The fourth gap of the optical superlattice 2.5 cos 2x + 2.5 cos 6x + 6 cos 8x

An atom on the infinite line has H = −d²/dx² + V with V = 2.5 cos 2x + 2.5 cos 6x + 6 cos 8x, of period π, in recoil units. Bound the gap between bands 4 and 5.

Bounds are rounded outwards (lower ones down, upper ones up). Percentages, and bounds on the gap for this V, come from the printed numbers.

V is even, so by Floquet theory gap n lies between the levels aₙ and bₙ that grow out of cos nx and sin nx. Here they are a₄ and b₄, of period π. Subdividing the period proves V ≥ v = −6.31, against −11 from the amplitudes alone.

a₄ is the third level among 1, cos 2x, cos 4x, …, where
V × 1 = 2.5 cos 2x + 2.5 cos 6x + 6 cos 8x
V cos 2x = 1.25 + 2.5 cos 4x + 3 cos 6x + 1.25 cos 8x + 3 cos 10x
V cos 4x = 2.5 cos 2x + 3 cos 4x + 1.25 cos 6x + 1.25 cos 10x + 3 cos 12x
Twice the mean of f(H − E)g, for f and g up to cos 4x, is the matrix

  [−2E, 2.5, 0]
  [2.5, 4 − E, 2.5]
  [0, 2.5, 19 − E]

At E = 19.41 its pivots in Gaussian elimination (exact in sign) are −38.8, −15.2 and −0.000137. As three are negative, min–max gives a₄ < 19.41. On the omitted waves H − E ≥ q² + v − E, where q ≥ 6 is the wave number. So the Schur complement is at least the matrix minus Σ uuᵀ/(q² + v − E), with u each wave's column of couplings. For the lower bound take E = 19.03:

omitted | u | denominator
cos 6x | (2.5, 3, 1.25) | 36 − 6.31 − 19.03 = 10.66
cos 8x | (6, 1.25, 0) | 64 − 6.31 − 19.03 = 38.66
cos 10x | (0, 3, 1.25) | 100 − 6.31 − 19.03 = 74.66
cos 12x | (0, 0, 3) | 144 − 6.31 − 19.03 = 118.66

The entries that change are
(1, 1): −38.06 − 6.25/10.66 − 36/38.66 ≈ −39.57750
(1, 2): 2.5 − 7.5/10.66 − 7.5/38.66 ≈ 1.60244
(1, 3): 0 − 3.125/10.66 ≈ −0.29315
(2, 2): −15.03 − 9/10.66 − 1.5625/38.66 − 9/74.66 ≈ −16.03524
(2, 3): 2.5 − 3.75/10.66 − 3.75/74.66 ≈ 2.09799
(3, 3): −0.03 − 1.5625/10.66 − 1.5625/74.66 − 9/118.66 ≈ −0.27335

The pivots become −39.6, −16.0 and 0.00132. As only two are negative, a₄ ≥ 19.03.

b₄ is the second level among sin 2x, sin 4x, sin 6x, …, where
V sin 2x = −3 sin 6x + 1.25 sin 8x + 3 sin 10x
V sin 4x = −3 sin 4x + 1.25 sin 6x + 1.25 sin 10x + 3 sin 12x
V sin 6x = −3 sin 2x + 1.25 sin 4x + 1.25 sin 8x + 1.25 sin 12x + 3 sin 14x
Up to sin 6x the matrix is

  [4 − E, 0, −3]
  [0, 13 − E, 1.25]
  [−3, 1.25, 36 − E]

At E = 12.94 its pivots are −8.94, 0.0600 and −1.97. As two are negative, b₄ < 12.94. For the lower bound take E = 12.84:

omitted | u | denominator
sin 8x | (1.25, 0, 1.25) | 64 − 6.31 − 12.84 = 44.85
sin 10x | (3, 1.25, 0) | 100 − 6.31 − 12.84 = 80.85
sin 12x | (0, 3, 1.25) | 144 − 6.31 − 12.84 = 124.85
sin 14x | (0, 0, 3) | 196 − 6.31 − 12.84 = 176.85

The entries that change are
(1, 1): −8.84 − 1.5625/44.85 − 9/80.85 ≈ −8.98616
(1, 2): 0 − 3.75/80.85 ≈ −0.04638
(1, 3): −3 − 1.5625/44.85 ≈ −3.03484
(2, 2): 0.16 − 1.5625/80.85 − 9/124.85 ≈ 0.06859
(2, 3): 1.25 − 3.75/124.85 ≈ 1.21996
(3, 3): 23.16 − 1.5625/44.85 − 1.5625/124.85 − 9/176.85 ≈ 23.06176

The pivots become −8.99, 0.0688 and 1.90. As only one is negative, b₄ ≥ 12.84.

So 6.09 ≤ a₄ − b₄ ≤ 6.57. With other numbers of waves in each sector:

waves | b₄ | a₄ | uncertainty/gap | time
3 | [12.845, 12.936] | [19.03, 19.41] | 7.5% | 4 ms
4 | [12.845, 12.936] | [19.13, 19.24] | 3.2% | 3 ms
5 | [12.847, 12.916] | [19.13, 19.24] | 2.8% | 2 ms
6 | [12.85090, 12.85113] | [19.134, 19.202] | 1.1% | 3 ms
7 | [12.850916, 12.850945] | [19.13794, 19.13859] | 0.011% | 3 ms
8 | [12.850916, 12.850944] | [19.137964, 19.138005] | 0.0011% | 2 ms
9 | [12.850916, 12.850928] | [19.137964, 19.138002] | 0.00080% | 2 ms

The gap therefore lies in [6.287036, 6.287086]. Against a₄ ≈ 19.1380, the upper bound from three waves, 19.4099, is 0.2719 too high and the lower one, 19.0312, is 0.1068 too low. Using the smallest denominator throughout would leave it 0.9740 too low. Aronszajn's projection of V − v on the same waves leaves it 0.0659 too low.

Perturbatively, a₄ − b₄ is about twice the amplitude for scattering from wave number −4 to 4. Keeping only forward steps:
−4 → −2 → 0 → 2 → 4: 1.25×1.25×1.25×1.25/(12×16×12) ≈ 0.00106
−4 → −2 → 4: 1.25×1.25/12 ≈ 0.130
−4 → 2 → 4: 1.25×1.25/12 ≈ 0.130
−4 → 4: 3
Twice their sum is about 6.52, which is 1.04 times the true value.

Changing one amplitude:

amplitude of cos 8x | a₄ − b₄
−6 | [−5.23, −5.22]
0 | [0.504, 0.505]
3 | [3.39, 3.40]
6 | [6.28, 6.29]
12 | [12.0, 12.1]
18 | [17.8, 17.9]

The change of sign proves that gap 4 closes for some amplitude between −6 and 0.